One electron on the bare nuclei of C₄H₅FO (SMILES C=CCC(=O)F)

The 11 nuclei of C₄H₅FO are fixed by this idealized Z-matrix, in bohr and degrees:
C1
C2 C1 2.55
C3 C2 2.85 C1 124
C4 C3 2.85 C2 111 C1 −120
O5 C4 2.3 C3 126 C2 −45
F6 C4 2.55 C3 117 C2 140
H7 C1 2.05 C2 122 C3 0
H8 C1 2.05 C2 121 C3 180
H9 C2 2.05 C1 119 H7 180
H10 C3 2.05 C2 110 C1 120
H11 C3 2.05 C2 111 C1 0
One nonrelativistic electron in ℝ³ has H = −½Δ − Σ Zᵢ/rᵢ in atomic units. We enclose the deepest levels of this ion, C₄H₅FO⁴⁵⁺.

Bounds are rounded outwards (lower ones down, upper ones up). Percentages come from the printed numbers.

Near a nucleus Z, the other 10 attract by Φ + U₁ + U₂ + …, where the multipole Uₗ has the angular mean square (Mₗrˡ)²/(2l+1), so M₁ is the field. Its 1s level should be near e = −Z²/2 − Φ. Distances are shown rounded, but all sums use them unrounded.
C1: Φ = 6/2.55 + 6/4.77 + 6/6.73 + 8/7.77 + 9/8.45 + 2×1/2.05 + 1/3.97 + 1/6.08 + 1/5.01 ≈ 8.189, so e ≈ −26.189. The fields, 0.92 from C2, 0.26 from C3, 0.24 from H7, 0.24 from H8 and 6 more, combine to M₁ = 1.37; M₂ = 0.456 and M₃ = 0.212.
C2: Φ = 6/2.55 + 6/2.85 + 6/4.70 + 8/5.55 + 9/6.84 + 1/4.03 + 1/4.01 + 1/2.05 + 1/4.04 + 1/4.06 ≈ 9.971, so e ≈ −27.971. The fields, 0.92 from C1, 0.74 from C3, 0.27 from C4, 0.26 from O5 and 6 more, combine to M₁ = 0.884; M₂ = 0.509 and M₃ = 0.239.
C3: Φ = 6/4.77 + 2×6/2.85 + 8/4.60 + 9/4.61 + 1/5.27 + 1/6.63 + 1/4.20 + 2×1/2.05 ≈ 10.717, so e ≈ −28.717. The fields, 0.74 from C2, 0.74 from C4, 0.42 from F6, 0.38 from O5 and 6 more, combine to M₁ = 1.11; M₂ = 0.294 and M₃ = 0.242.
C4: Φ = 6/6.73 + 6/4.70 + 6/2.85 + 8/2.3 + 9/2.55 + 1/7.31 + 1/8.39 + 1/5.35 + 1/4.002 + 1/3.99 ≈ 12.226, so e ≈ −30.226. The fields, 1.5 from O5, 1.4 from F6, 0.74 from C3, 0.27 from C2 and 6 more, combine to M₁ = 0.332; M₂ = 0.790 and M₃ = 0.480.
O5: Φ = 6/7.77 + 6/5.55 + 6/4.60 + 6/2.3 + 9/4.13 + 1/8.80 + 1/9.06 + 1/5.35 + 1/5.39 + 1/6.14 ≈ 8.704, so e ≈ −40.704. The fields, 1.1 from C4, 0.53 from F6, 0.28 from C3, 0.19 from C2 and 6 more, combine to M₁ = 2.06; M₂ = 0.607 and M₃ = 0.224.
F6: Φ = 6/8.45 + 6/6.84 + 6/4.61 + 6/2.55 + 8/4.13 + 1/8.51 + 1/10.3 + 1/7.81 + 1/5.66 + 1/4.70 ≈ 7.911, so e ≈ −48.411. The fields, 0.92 from C4, 0.47 from O5, 0.28 from C3, 0.13 from C2 and 6 more, combine to M₁ = 1.83; M₂ = 0.490 and M₃ = 0.156.

Cutting space into disjoint balls and their exterior, with Neumann conditions, lowers every level. For a nucleus alone in a ball of radius d, the slopes of hydrogen's regular s and p solutions at Zd give floors, in units of Z²: F (d = 1.1) has its first two levels above −0.501×81 and −0.142×81; O (d = 0.9) has its first two levels above −0.501×64 and −0.167×64; C (d = 0.8) has its first two levels above −0.509×36 and −0.193×36; H (d = 0.6) has no level under −2.557. In C4's ball the others attract by at most Σ Z/(distance − 0.8) ≈ 6/5.93 + 6/3.90 + 6/2.05 + 8/1.5 + 9/1.75 + 1/6.51 + 1/7.59 + 1/4.55 + 1/3.20 + 1/3.19, which rounds up to 17.1. The exterior's potential is harmonic, so it is lowest on some ball's surface. For each ball, here are that attraction, the floors under its first two levels, and the floor under the potential on its surface.
ball | others | first | second | surface
C1 | 10.7 | −29.1 | −17.7 | −18.2
C2 | 13.2 | −31.6 | −20.2 | −20.7
C3 | 14.2 | −32.6 | −21.2 | −21.7
C4 | 17.1 | −35.5 | −24.1 | −24.6
O5 | 11.8 | −43.9 | −22.5 | −20.7
F6 | 11.3 | −51.9 | −22.9 | −19.5
H11 (the worst H) | 13.6 | −16.2 | – | −15.3
So at most 6 levels lie under ρ = −24.6, set by C4's surface, and the ground energy is at least −51.9, against −1058 for the united atom.

With that count, Temple's lower bound lies about σ²/(−24.6 − e) under the energy of a trial function with variance σ². A plain 1s has σ² ≈ M₁²/Z² + 9M₂²/2Z⁴ + 45M₃²/Z⁶. The factor 1 + Σ Uₗ(1/(lZ²) + r/((l+1)Z)), over l ≤ L, cancels those multipoles and gains about 9M₁²/4Z⁴ + 15M₂²/2Z⁶ + 525M₃²/8Z⁸.
C1: σ² ≈ 1.37²/36 + 0.456²/288 + 0.212²/1037 ≈ 0.053, and with every remainder bounded it is at most 0.054, costing 0.054/1.59 = 0.034. Polarizing gains 0.0033 + 3.3×10⁻⁵ + 1.8×10⁻⁶, and leaves σ² ≤ 0.0013, 0.00018, 0.00012 for L = 1, 2, 3.
C2: σ² ≈ 0.884²/36 + 0.509²/288 + 0.239²/1037 ≈ 0.023, and with every remainder bounded it is at most 0.023, costing 0.023/3.37 = 0.0068. Polarizing gains 0.0014 + 4.2×10⁻⁵ + 2.2×10⁻⁶, and leaves σ² ≤ 0.0011, 9.6×10⁻⁵, 2.6×10⁻⁵ for L = 1, 2, 3.
C3: σ² ≈ 1.11²/36 + 0.294²/288 + 0.242²/1037 ≈ 0.035, and with every remainder bounded it is at most 0.036, costing 0.036/4.12 = 0.0087. Polarizing gains 0.0021 + 1.4×10⁻⁵ + 2.3×10⁻⁶, and leaves σ² ≤ 0.00045, 0.00013, 5.1×10⁻⁵ for L = 1, 2, 3.
C4: σ² ≈ 0.332²/36 + 0.790²/288 + 0.480²/1037 ≈ 0.0055, and with every remainder bounded it is at most 0.0057, costing 0.0057/5.63 = 0.0010. Polarizing gains 0.00019 + 0.00010 + 9.0×10⁻⁶, and leaves σ² ≤ 0.0026, 0.00031, 3.5×10⁻⁵ for L = 1, 2, 3.
O5: σ² ≈ 2.06²/64 + 0.607²/910 + 0.224²/5825 ≈ 0.067, and with every remainder bounded it is at most 0.068, costing 0.068/16.1 = 0.0042. Polarizing gains 0.0023 + 1.1×10⁻⁵ + 2.0×10⁻⁷, and leaves σ² ≤ 0.00063, 5.8×10⁻⁵, 4.5×10⁻⁵ for L = 1, 2, 3.
F6: σ² ≈ 1.83²/81 + 0.490²/1458 + 0.156²/11810 ≈ 0.042, and with every remainder bounded it is at most 0.042, costing 0.042/23.8 = 0.0018. Polarizing gains 0.0011 + 3.4×10⁻⁶ + 3.7×10⁻⁸, and leaves σ² ≤ 0.00023, 1.3×10⁻⁵, 1.1×10⁻⁵ for L = 1, 2, 3.

Lehmann's method treats the 6 functions together: if (H−λ)(H−ρ) is negative on the span of m of them, m levels lie between λ and ρ. Terms between sites are bounded by Cauchy–Schwarz. This and Ritz's upper bounds take 0.8 s of interval arithmetic. The table has each level's enclosure without polarization, its widths before rounding as L grows, and the best enclosure.
level | near | L=0 | widths at L=1, 2, 3 | best | width/Φ
1 | F6 | [−48.4126, −48.4107] | 1×10⁻⁵, 5×10⁻⁷, 4×10⁻⁷ | [−48.4119473, −48.4119469] | 5×10⁻⁶%
2 | O5 | [−40.7084, −40.7042] | 4×10⁻⁵, 3×10⁻⁶, 2×10⁻⁶ | [−40.706570, −40.706567] | 3×10⁻⁵%
3 | C4 | [−30.2267, −30.2256] | 0.0005, 6×10⁻⁵, 8×10⁻⁶ | [−30.225977, −30.225968] | 7×10⁻⁵%
4 | C3 | [−28.7258, −28.7171] | 0.0001, 3×10⁻⁵, 1×10⁻⁵ | [−28.71937, −28.71935] | 0.0002%
5 | C2 | [−27.9778, −27.9709] | 0.0003, 3×10⁻⁵, 8×10⁻⁶ | [−27.972347, −27.972338] | 9×10⁻⁵%
6 | C1 | [−26.223, −26.188] | 0.0008, 0.0001, 7×10⁻⁵ | [−26.19235, −26.19228] | 0.0009%

The C levels spread over at least 4.03, from C4 up to C1. To more digits C1's e is in [−26.1889690, −26.1889689], so level 6 lies between 0.00331 and 0.00339 below it. The balls' −51.9 was 7.2% too low.